Bounds on the spin states of a linear trimer of e_g ions with five electrons

The cluster has six orbitals and five electrons, with model parameters in eV:
- ions A, B and C: orbitals z² and x²−y² at ε = 0; U = 2.5, J = 0.5
Each atom has Σ εᵢnᵢ + U Σ nᵢ↑nᵢ↓, plus Kanamori's (U − 5J/2)nᵢnⱼ − 2J Sᵢ·Sⱼ + J(c†ᵢ↑c†ᵢ↓cⱼ↓cⱼ↑ + h.c.) for each pair of its orbitals. The hopping −t Σσ (c†ᵢσ cⱼσ + h.c.) has t = 1.4 for A(z²)–B(z²) and B(z²)–C(z²).

E(S) is this finite model's lowest energy with total spin S, measured from 2 eV, the rounded minimum without hopping. Which spin is lowest, and how much of the Hilbert space does a proof need?

Bounds are rounded outwards (lower ones down, upper ones up). Unless stated otherwise, differences and percentages come from the printed numbers.

Write n(s) for an atom with n electrons and spin s. The atomic multiplets used below are
- A, B and C: 1(1/2) at 0; 2(1) at 1; 2(0) at 2; 3(1/2) at 5

Sort the states of spin S into classes by the multiplet on each atom, merging classes that differ by a symmetry of the bond pattern. If a state's parts have lengths xₖ, then ⟨H⟩ ≥ Σ fₖxₖ² − 2Σ τₖₗxₖxₗ, where fₖ is class k's atomic energy and τₖₗ, for l < k, is the norm of the hopping between two classes. So this comparison matrix's lowest eigenvalue bounds E(S) from below. H also conserves the parity of the electron count in each of {A(z²), B(z²), C(z²)}, A(x²−y²), B(x²−y²) and C(x²−y²), so each parity sector can have its own matrix, and E(S) is at least the least of their bounds. Numerically a lowest state lies in (even, odd, odd, odd) for S = 1/2, 3/2 and 5/2. There the matrix has nine classes for S = 1/2, seven classes for S = 3/2 and two classes for S = 5/2.

class | A B C | f | τ to earlier rows, S = 1/2 | τ to earlier rows, S = 3/2 | τ to earlier rows, S = 5/2 | x² at the bound, S = 1/2 | true weight
1 | 2(1) 1(1/2) 2(1) | 0 | – | – | – | 0.159 | 0.239
2 | 2(1) 2(1) 1(1/2) | 0 | 1.71 to 1 | 1.85 to 1 | 1.98 to 1 | 0.378 | 0.445
3 | 2(0) 2(1) 1(1/2) | 1 | – | – | no such state | 0.050 | 0.039
4 | 2(1) 1(1/2) 2(0) | 1 | 1.21 to 2, 0.700 to 3 | 1.21 to 2, 1.40 to 3 | no such state | 0.083 | 0.0002
5 | 2(1) 2(0) 1(1/2) | 1 | 1.40 to 1, 0.700 to 4 | 1.57 to 1, 0.700 to 4 | no such state | 0.093 | 0.080
6 | 2(0) 1(1/2) 2(0) | 2 | 1.71 to 3 | no such state | no such state | 0.010 | 0.008
7 | 2(0) 2(0) 1(1/2) | 2 | 1.21 to 4, 0.990 to 6 | no such state | no such state | 0.039 | 0.009
8 | 1(1/2) 3(1/2) 1(1/2) | 3 | 2.32 to 2, 1.21 to 3, 1.21 to 5, 1.21 to 7 | 1.98 to 2, 1.40 to 3, 1.40 to 5 | no such state | 0.118 | 0.120
9 | 3(1/2) 1(1/2) 1(1/2) | 3 | 1.71 to 2, 0.990 to 3, 0.990 to 5, 0.990 to 7 | 1.40 to 2, 0.990 to 3, 0.990 to 5 | no such state | 0.070 | 0.060

With their entries unrounded, the matrices' lowest eigenvalues are at least −3.714, −3.534 and −1.980. Next, keep all states below a cut in f. Alone they give an upper bound. Keeping their coupling to the rest, whose own block is replaced by floors from its comparison matrix, gives a lower bound. For S = 1/2 the cuts keep 12, 72 and 186 of 210 states. The last row is a verified diagonalization, and the others took 0.5 s in all.

method | E(1/2) | E(3/2) | E(5/2)
classes by charge alone | ≥ −4.644 | ≥ −4.141 | ≥ −1.980
classes by multiplet | ≥ −5.876 | ≥ −4.985 | ≥ −1.980
classes by multiplet and parity | ≥ −3.730 | ≥ −3.534 | ≥ −1.980
cut at 1 eV | [−3.730, −1.714] | [−3.534, −1.852] | [−1.980, −1.979]
cut at 3 eV | [−3.730, −1.898] | [−2.852, −1.940] | [−1.980, −1.979]
cut at 6 eV | [−2.908, −2.907] | [−2.852, −2.851] | [−1.980, −1.979]
all states | [−2.9074, −2.9073] | [−2.8519, −2.8518] | [−1.9799, −1.9798]

For S = 1/2 the multiplet bound in the sector shown misses the last row's upper end by 0.8067 eV, or 28% of |E(1/2)|, which measures the gain from hopping. Making the true state's couplings between classes all negative accounts for 18% of the unrounded slack; that part is interference around loops of classes. Finer classes needn't help: for S = 1/2 and 3/2, splitting the charge classes by multiplet lowers the bound. The ground state is a doublet, and the quartet is 55.4 to 55.6 meV higher. Given its upper bound, the rows down to the cut at 3 eV already exclude the other spins shown.

With every hopping scaled, the bound by multiplet and parity and a numerical eigenvector give these brackets.

factor | E(1/2) | E(3/2) | E(5/2) | width/|E(1/2)|
0.25 | [−0.615, −0.526] | [−0.631, −0.521] | [−0.49498, −0.49497] | 17%
0.5 | [−1.523, −1.220] | [−1.505, −1.178] | [−0.98995, −0.98994] | 25%
1.5 | [−6.432, −4.762] | [−5.682, −4.719] | [−2.96985, −2.96984] | 35%
2 | [−9.187, −6.677] | [−7.869, −6.643] | [−3.95980, −3.95979] | 38%